Critical couplings of the well (e^(−r) + 8e^(−10r))/r, from Birman–Schwinger traces

In the continuum in three dimensions, H = −∇² − g v(r) (ħ = 1, mass ½), with v(r) = (e^(−r) + 8e^(−10r))/r. Bound states with ℓ = 3 appear at couplings g₁ < g₂ < …. Bound the first two from the sums Tₙ = Σⱼ gⱼ⁻ⁿ, then repeat for ℓ = 4 and for ℓ = 5.

Bounds are rounded outwards (lower ones down, upper ones up). Percentages come from the printed numbers.

At zero energy the radial function is r³f, with f″ + 8f′/r = −g v f and f(0) = 1. It decays when the Jost function D(g) = f(∞) vanishes. Expanding f = Σ(−g)ⁿfₙ gives f₀ = 1 and fₙ₊₁(r) = ∫₀^r s v(s) [1 − (s/r)⁷] fₙ(s) ds/7, and these nested integrals were enclosed with piecewise Taylor polynomials in 1 s. With D = Σ(−g)ⁿdₙ:

d₁ = ∫ r v dr/7 = 9/35 ≈ 0.2571429
d₂ ≈ 0.03148825, d₃ ≈ 0.002450577, d₄ ≈ 0.0001364972, d₅ ≈ 5.810371×10⁻⁶, d₆ ≈ 1.971111×10⁻⁷

Decimals are shown rounded, and later steps use unrounded values. D is the determinant Π(1 − g/gⱼ) of a positive kernel, so T₁ = d₁, T₂ = d₁T₁ − 2d₂, and so on by Newton's identities:

T₂ ≈ 0.066122449 − 0.062976507 ≈ 0.003145942
T₃ ≈ 0.00080895640 − 0.00809697953 + 0.00735172957 ≈ 0.00006370644
T₄ ≈ 0.0000163816550 − 0.0000990602055 + 0.0006301482486 − 0.0005459889780 ≈ 1.480720×10⁻⁶
T₅ ≈ 3.668772×10⁻⁸, T₆ ≈ 9.427491×10⁻¹⁰

Positivity means Tₙ^(−1/n) < g₁ < Tₙ₋₁/Tₙ. By Bonferroni's inequalities, the first zero of D cut off at order n is a lower bound for odd n and an upper one for even n. A validated node count gives 35.03 < g₁ < 35.04, and brackets give each printed bound's relative error, from the middle of that interval.

n | Tₙ^(−1/n) | Tₙ₋₁/Tₙ | zero at order n
1 | 3.8 (89%) | none | 3.8 (89%)
2 | 17.8 (49%) | 81.8 (133%) | none
3 | 25.0 (29%) | 49.4 (41%) | 6.4 (82%)
4 | 28.6 (18%) | 43.1 (23%) | none
5 | 30.6 (13%) | 40.4 (15%) | 9.0 (74%)
6 | 31.9 (8.9%) | 39.0 (11%) | none

Four traces also define a 2×2 Ritz problem, (T₁ − gT₂)(T₃ − gT₄) = (T₂ − gT₃)², or g² − 300.6923g + 10812.37 = 0. Its roots G₁ ≈ 41.757 and G₂ ≈ 258.94 give g₁ ≤ 41.8, 1.2 times closer than T₃/T₄, and g₂ ≤ 259. Taking G₂⁻⁴ ≈ 2.22×10⁻¹⁰ out of T₄ raises that trace's bound from 28.6669 to g₁ ≥ 28.6680, which removes 0.017% of its error. Taking G₁⁻⁴ ≈ 3.2891×10⁻⁷ out of T₄ gives g₂ ≥ 30.5, which is 23% below the node count's g₂ ≈ 39.502.

For ℓ = 4, the kernel is [1 − (s/r)⁹]/9:
d₁ = ∫ r v dr/9 = 1/5 = 0.2
d₂ ≈ 0.01925848, d₃ ≈ 0.001191109, d₄ ≈ 0.00005326266
T₂ ≈ 0.040000000 − 0.038516956 ≈ 0.001483044
T₃ ≈ 0.00029660880 − 0.00385169560 + 0.00357332668 ≈ 0.00001823988
T₄ ≈ 3.64797639×10⁻⁶ − 0.00002856117054 + 0.00023822177848 − 0.00021305064699 ≈ 2.579373×10⁻⁷
Then g² − 492.3223g + 29064.64 = 0, so 44.3 ≤ g₁ ≤ 68.6 and, from T₄, 46.5 ≤ g₂ ≤ 424.

For ℓ = 5, the kernel is [1 − (s/r)¹¹]/11:
d₁ = ∫ r v dr/11 = 9/55 ≈ 0.1636364
d₂ ≈ 0.01298189, d₃ ≈ 0.0006659888, d₄ ≈ 0.00002486465
T₂ ≈ 0.0267768595 − 0.0259637728 ≈ 0.0008130867
T₃ ≈ 0.0001330505465 − 0.0021243086862 + 0.0019979664723 ≈ 6.708333×10⁻⁶
T₄ ≈ 1.09772716×10⁻⁶ − 0.00001055539883 + 0.00010897998940 − 0.00009945861546 ≈ 6.370227×10⁻⁸
Then g² − 731.4901g + 64267.61 = 0, so 62.9 ≤ g₁ ≤ 102.2 and, from T₄, 65.4 ≤ g₂ ≤ 630.

In these two cases node counts give g₁ ≈ 56.707 and 83.405, and g₂ ≈ 62.412 and 90.954, so g₂/g₁ goes from 1.13 to 1.10 and 1.09. Bargmann's 1/T₁ now falls short of g₁ by 91% and 93%, and T₂^(−1/2) by 54% and 58%. These intervals don't order the second ℓ = 3 level and the first ℓ = 5 level, which the node count puts at g ≈ 39.502 and 83.405.